An entropy bound for a polygonal well

A particle in the plane has H = −∇² + N² (ħ²/2m = 1), where N = max[3y − 2x, −2x − y, x − 3y, 2x − 3y, x]. Enclose its lowest energy E₀.

Bounds are rounded outwards (lower ones down, upper ones up). Percentage gaps come from the rounded numbers as printed.

Cut the polygon N ≤ 1 into triangles from the origin. The polygon's sides are
  3y − 2x = 1 from (1, 1) to (−1/2, 0): area 1/4, |∇N|² = 13
  −2x − y = 1 from (−1/2, 0) to (−2/7, −3/7): area 3/28, |∇N|² = 5
  x − 3y = 1 from (−2/7, −3/7) to (0, −1/3): area 1/21, |∇N|² = 10
  2x − 3y = 1 from (0, −1/3) to (1, 1/3): area 1/6, |∇N|² = 13
  x = 1 from (1, 1/3) to (1, 1): area 1/3, |∇N|² = 1
So its area is A = 1/4 + 3/28 + 1/21 + 1/6 + 1/3 = 19/21, and |∇N|² has the mean μ = (13/4 + 15/28 + 10/21 + 13/6 + 1/3)/(19/21) = 142/19.

The logarithmic Sobolev inequality and Gibbs's principle give βE₀ ≥ 2 + ln(πβ/Z) for every β > 0, where Z = ∫exp(−βN²) = A/β. The best β makes the right side 2. The logarithmic Sobolev bound is E₀ ≥ 2√(π/A) = 2√(21π/19) = 2√399·√π/19 > 3.72.

The state exp(−aN²/2) has the energy μa + 1/a. The best width of the trial state gives E₀ ≤ 2√μ = 2√(142/19) = 2√2698/19 < 5.47.

So 3.72 ≤ E₀ ≤ 5.47, a gap of 32% of the upper bound. A grid gives about 4.49 (uncertified).